Rotating before bounding: eight Majorana fermions with five couplings

The γᵢ are Hermitian, with γᵢγⱼ + γⱼγᵢ = 2δᵢⱼ, and act on 16 states, of both fermion parities. A string is a Hermitian product such as iγ₁γ₂, and squares to 1. Enclose the lowest eigenvalue E₀ of
  (a) H = −iγ₂γ₅ − 3γ₁γ₂γ₄γ₆ − 2γ₂γ₃γ₆γ₈ − γ₂γ₄γ₇γ₈ + 3γ₃γ₆γ₇γ₈
  (b) H = 2iγ₂γ₅ + γ₁γ₂γ₄γ₆ − 3γ₂γ₃γ₆γ₈ + γ₂γ₄γ₇γ₈ − 4γ₃γ₆γ₇γ₈

Bounds, including intermediate ones, are rounded outwards (lower ones down, upper ones up). Percentages come from the rounded numbers as printed.

(a) A sum Σ aP of mutually anticommuting strings squares to Σ a², so it is at least −√(Σ a²). Splitting the terms into such groups,
  −iγ₂γ₅ − 2γ₂γ₃γ₆γ₈ ≥ −√(1 + 4) = −√5
  −3γ₁γ₂γ₄γ₆ + 3γ₃γ₆γ₇γ₈ ≥ −√(9 + 9) = −3√2
  −γ₂γ₄γ₇γ₈ ≥ −1
and E₀ ≥ −1 − 3√2 − √5 ≥ −7.4788.

A unitary U = exp(iθG/2) keeps the spectrum but changes this bound, so G and θ can be chosen to improve it. A string P that anticommutes with G becomes U†PU = cP + i·sPG, where c = cos θ and s = sin θ. G = iγ₁γ₂γ₃γ₄γ₇γ₈ with c = 0.6, s = −0.8 sends
  −iγ₂γ₅ → −(3i/5)γ₂γ₅ + (4i/5)γ₁γ₃γ₄γ₅γ₇γ₈, −3γ₁γ₂γ₄γ₆ → −1.8γ₁γ₂γ₄γ₆ − 2.4γ₃γ₆γ₇γ₈, −2γ₂γ₃γ₆γ₈ → −1.2γ₂γ₃γ₆γ₈ − 1.6γ₁γ₄γ₆γ₇, 3γ₃γ₆γ₇γ₈ → 1.8γ₃γ₆γ₇γ₈ − 2.4γ₁γ₂γ₄γ₆
and gives H′ = −(3i/5)γ₂γ₅ + (4i/5)γ₁γ₃γ₄γ₅γ₇γ₈ − 4.2γ₁γ₂γ₄γ₆ − 0.6γ₃γ₆γ₇γ₈ − 1.2γ₂γ₃γ₆γ₈ − 1.6γ₁γ₄γ₆γ₇ − γ₂γ₄γ₇γ₈.
G = γ₁γ₂γ₃γ₅ with c = 0.6, s = −0.8 sends
  (4i/5)γ₁γ₃γ₄γ₅γ₇γ₈ → (12i/25)γ₁γ₃γ₄γ₅γ₇γ₈ + 0.64γ₂γ₄γ₇γ₈, −0.6γ₃γ₆γ₇γ₈ → −0.36γ₃γ₆γ₇γ₈ + (12i/25)γ₁γ₂γ₅γ₆γ₇γ₈, −1.6γ₁γ₄γ₆γ₇ → −0.96γ₁γ₄γ₆γ₇ − (32i/25)γ₂γ₃γ₄γ₅γ₆γ₇, −γ₂γ₄γ₇γ₈ → −0.6γ₂γ₄γ₇γ₈ + (4i/5)γ₁γ₃γ₄γ₅γ₇γ₈
and gives H″ = −(3i/5)γ₂γ₅ + (32i/25)γ₁γ₃γ₄γ₅γ₇γ₈ + 0.04γ₂γ₄γ₇γ₈ − 4.2γ₁γ₂γ₄γ₆ − 0.36γ₃γ₆γ₇γ₈ + (12i/25)γ₁γ₂γ₅γ₆γ₇γ₈ − 1.2γ₂γ₃γ₆γ₈ − 0.96γ₁γ₄γ₆γ₇ − (32i/25)γ₂γ₃γ₄γ₅γ₆γ₇.

Grouping again,
  −(3i/5)γ₂γ₅ + 0.04γ₂γ₄γ₇γ₈ + (32i/25)γ₁γ₃γ₄γ₅γ₇γ₈ ≥ −1.415
  −4.2γ₁γ₂γ₄γ₆ − 0.96γ₁γ₄γ₆γ₇ − (32i/25)γ₂γ₃γ₄γ₅γ₆γ₇ ≥ −4.495
  −1.2γ₂γ₃γ₆γ₈ − 0.36γ₃γ₆γ₇γ₈ + (12i/25)γ₁γ₂γ₅γ₆γ₇γ₈ ≥ −1.342
so E₀ ≥ −7.252.

For an upper bound, use the original H and start from the uniform mixture with γ₁γ₂γ₄γ₆ = γ₂γ₃γ₆γ₈ = γ₂γ₄γ₇γ₈ = 1. Apply U in turn for
  G = iγ₂γ₇, c₁ = 15/17, s₁ = −8/17
  G = γ₄γ₅γ₇γ₈, c₂ = 40/41, s₂ = 9/41
Only products of the fixed strings have nonzero means in the starting state, so ⟨iγ₂γ₅⟩ = s₂ = 9/41, ⟨γ₁γ₂γ₄γ₆⟩ = ⟨γ₂γ₃γ₆γ₈⟩ = c₁c₂ = 600/697, ⟨γ₂γ₄γ₇γ₈⟩ = c₂ = 40/41, ⟨γ₃γ₆γ₇γ₈⟩ = s₁ = −8/17. This gives ⟨H⟩ = −9/41 − 3·(600/697) − 2·(600/697) − 40/41 + 3·(−8/17) = −4817/697 ≤ −6.9110.

Hence −7.252 ≤ E₀ ≤ −6.9110, a gap of 4.9% of the trial energy's depth below the spectrum's mean (at 0). Numerically (uncertified) E₀ ≈ −7.0082, so the lower bound has 71% of the slack.

(b) Grouping the terms,
  2iγ₂γ₅ + γ₁γ₂γ₄γ₆ ≥ −√(4 + 1) = −√5
  −3γ₂γ₃γ₆γ₈ − 4γ₃γ₆γ₇γ₈ ≥ −√(9 + 16) = −5
  γ₂γ₄γ₇γ₈ ≥ −1
and E₀ ≥ −6 − √5 ≥ −8.2361.

G = γ₄γ₅γ₇γ₈ with c = 0.96, s = −0.28 sends
  2iγ₂γ₅ → (48i/25)γ₂γ₅ − 0.56γ₂γ₄γ₇γ₈, γ₁γ₂γ₄γ₆ → 0.96γ₁γ₂γ₄γ₆ − (7i/25)γ₁γ₂γ₅γ₆γ₇γ₈, −3γ₂γ₃γ₆γ₈ → −2.88γ₂γ₃γ₆γ₈ − (21i/25)γ₂γ₃γ₄γ₅γ₆γ₇, γ₂γ₄γ₇γ₈ → 0.96γ₂γ₄γ₇γ₈ + (7i/25)γ₂γ₅
and gives H′ = (11i/5)γ₂γ₅ + 0.4γ₂γ₄γ₇γ₈ + 0.96γ₁γ₂γ₄γ₆ − (7i/25)γ₁γ₂γ₅γ₆γ₇γ₈ − 2.88γ₂γ₃γ₆γ₈ − (21i/25)γ₂γ₃γ₄γ₅γ₆γ₇ − 4γ₃γ₆γ₇γ₈.

Grouping again,
  (11i/5)γ₂γ₅ + 0.96γ₁γ₂γ₄γ₆ ≥ −2.401
  −(21i/25)γ₂γ₃γ₄γ₅γ₆γ₇ − 2.88γ₂γ₃γ₆γ₈ − 4γ₃γ₆γ₇γ₈ ≥ −5
  0.4γ₂γ₄γ₇γ₈ − (7i/25)γ₁γ₂γ₅γ₆γ₇γ₈ ≥ −0.489
so E₀ ≥ −7.89.

For an upper bound, use the original H and start from the uniform mixture with γ₁γ₂γ₄γ₆ = γ₂γ₄γ₇γ₈ = −1, γ₂γ₃γ₆γ₈ = 1. Apply U in turn for
  G = iγ₂γ₇, c₁ = 21/29, s₁ = 20/29
  G = γ₄γ₅γ₇γ₈, c₂ = 15/17, s₂ = 8/17
Then ⟨iγ₂γ₅⟩ = −s₂ = −8/17, ⟨γ₁γ₂γ₄γ₆⟩ = −c₁c₂ = −315/493, ⟨γ₂γ₃γ₆γ₈⟩ = c₁c₂ = 315/493, ⟨γ₂γ₄γ₇γ₈⟩ = −c₂ = −15/17, ⟨γ₃γ₆γ₇γ₈⟩ = s₁ = 20/29. This gives ⟨H⟩ = 2·(−8/17) − 315/493 − 3·(315/493) − 15/17 − 4·(20/29) = −207/29 ≤ −7.1379.

Hence −7.89 ≤ E₀ ≤ −7.1379, a gap of 11% of the trial energy's depth below the spectrum's mean (at 0). Numerically E₀ ≈ −7.5230, so the upper bound has 51% of the slack.